Certified bond orders and charges of acepentalene in the extended Hubbard model

The molecule is C₁₀H₆, with the SMILES C1=CC2=C3C1=CC=C3C=C2. Its 10 carbons, numbered in that order, have one π orbital each, and the 12 bonds are 1–2–…–10, 1–5, 3–10 and 4–8. The Hamiltonian is H = −t Σ hᵢⱼ + U Σ nᵢ↑nᵢ↓ + V Σ (nᵢ − 1)(nⱼ − 1), where hᵢⱼ = Σσ (c†ᵢσ cⱼσ + h.c.) hops along a bond. Here t = 1, U = 3 and V = 0.5 on the bonds, so energies are in units of t.

Consider the lowest state of this finite lattice model with 10 π electrons and total spin S = Sᶻ = 0, or the equal mixture if there are several. We bound its expectation values of 10 local operators X, such as h₁₂, n₄, n₁↑n₁↓ and S₁·S₂. A bond's order is ⟨hᵢⱼ⟩/2.

Bounds are rounded outwards (lower ones down, upper ones up, after a tiny safety margin that can shift even round values). Ratios and percentages come from the printed numbers.

The Hückel levels are −2.514, −1.532 (twice), −0.572, −0.347 (twice), 1, 1.879 (twice) and 2.086, so 10 free electrons leave an open shell, with two in the two orbitals at −0.347. A Lanczos vector of spin 0 over 63,504 determinants shows that the lowest singlet has ⟨H⟩ ≤ −7.8805, against −7.0104 for the best determinant found, a correlation energy of 0.8701. So that singlet's ⟨X⟩ lies between the least and greatest values over all moments that obey its ceiling on ⟨H⟩, make ⟨A†B⟩ a positive semidefinite matrix, and have ⟨A†Z⟩ = 0 for Z = Σnᵢ − 10 and the total Sᶻ and S⁺. They are also invariant under spin rotations and the six permutations of the atoms that preserve H. A and B run over 1, cᵢσ, nᵢ, nᵢ↑nᵢ↓, cᵢ↑cᵢ↓ and the spins Sᵢ and the families below, together with adjoints, spin-rotated images and i ↔ j.

level | added | moments | ⟨H⟩ ≥ | room under the ceiling | room/correlation energy | seconds for all X
1 | nᵢ↓cᵢ↑ on the 10 atoms | 98 | −9.7298 | 1.8493 | 213% | 0.9
2 | c†c and cc on all 45 pairs (the D, Q and G conditions); Sᶻᵢcⱼ↑ + S⁻ᵢcⱼ↓ on the 12 bonds | 659 | −8.3056 | 0.4251 | 49% | 25
3 | nᵢcⱼ↑ on the 12 bonds; c†ⱼ↓cᵢ↑cᵢ↓ on the 12 bonds; Sᶻᵢcₖ↑ + S⁻ᵢcₖ↓ on the 18 pairs i, k two bonds apart | 1426 | −8.1499 | 0.2694 | 31% | 100
4 | stationarity conditions, ⟨[H, A†B]⟩ = 0, true of any eigenstate, for A and B of the form cᵢ↑ or nᵢ↓cᵢ↑ | 1437 | −8.1490 | 0.2685 | 31% | 95

Each end of each interval on ⟨X⟩ has its own verified certificate.

X | level 1 | level 2 | level 3 | level 4 | symmetry-averaged trial state
h₁₂ | [0.11, 1.89] | [0.67, 1.60] | [0.769, 1.525] | [0.880, 1.437] | 1.219
h₁₅ | [0.32, 1.39] | [0.59, 1.18] | [0.650, 1.133] | [0.724, 1.091] | 0.896
h₃₄ | [−0.06, 1.16] | [0.42, 1.12] | [0.503, 1.091] | [0.579, 1.041] | 0.861
h₁₂ − h₃₄ | [−0.88, 1.46] | [−0.27, 0.87] | [−0.157, 0.758] | [−0.035, 0.643] | 0.358
n₃ | [0.53, 1.49] | [0.77, 1.21] | [0.819, 1.163] | [0.917, 1.072] | 0.986
n₄ | [0.16, 1.87] | [0.63, 1.48] | [0.712, 1.391] | [0.826, 1.220] | 1.038
n₁↑n₁↓ | [0.00, 0.33] | [0.055, 0.207] | [0.069, 0.195] | [0.102, 0.171] | 0.139
n₄↑n₄↓ | [−0.01, 0.88] | [0.00, 0.51] | [0.012, 0.442] | [0.047, 0.334] | 0.178
S₁·S₂ | [−0.71, 0.71] | [−0.52, −0.07] | [−0.486, −0.145] | [−0.441, −0.158] | −0.337
S₃·S₄ | [−0.72, 0.72] | [−0.32, 0.02] | [−0.290, −0.025] | [−0.267, −0.029] | −0.157

No level proves that bond 1–2 has a higher order than 3–4, that atom 4 has a negative π charge or that atom 3 has a positive π charge, as in the trial state. Subtracting level 4's intervals of h₁₂ and h₃₄ would give [−0.161, 0.858], 1.50 times as wide as bounding the difference itself. Stationarity narrows the intervals by 10% for S₃·S₄ up to 55% for n₃.

A worse trial state raises the ceiling. At level 3 the interval for h₃₄ then grows like this:

ceiling raised by | room | interval | width/√room
0 | 0.2694 | [0.503, 1.091] | 1.1
0.3 | 0.5694 | [0.317, 1.134] | 1.1
0.8 | 1.0694 | [0.102, 1.155] | 1.0
4 | 4.2694 | [−0.700, 1.155] | 0.90

From the first row to the third, the width goes as the room to the power 0.42.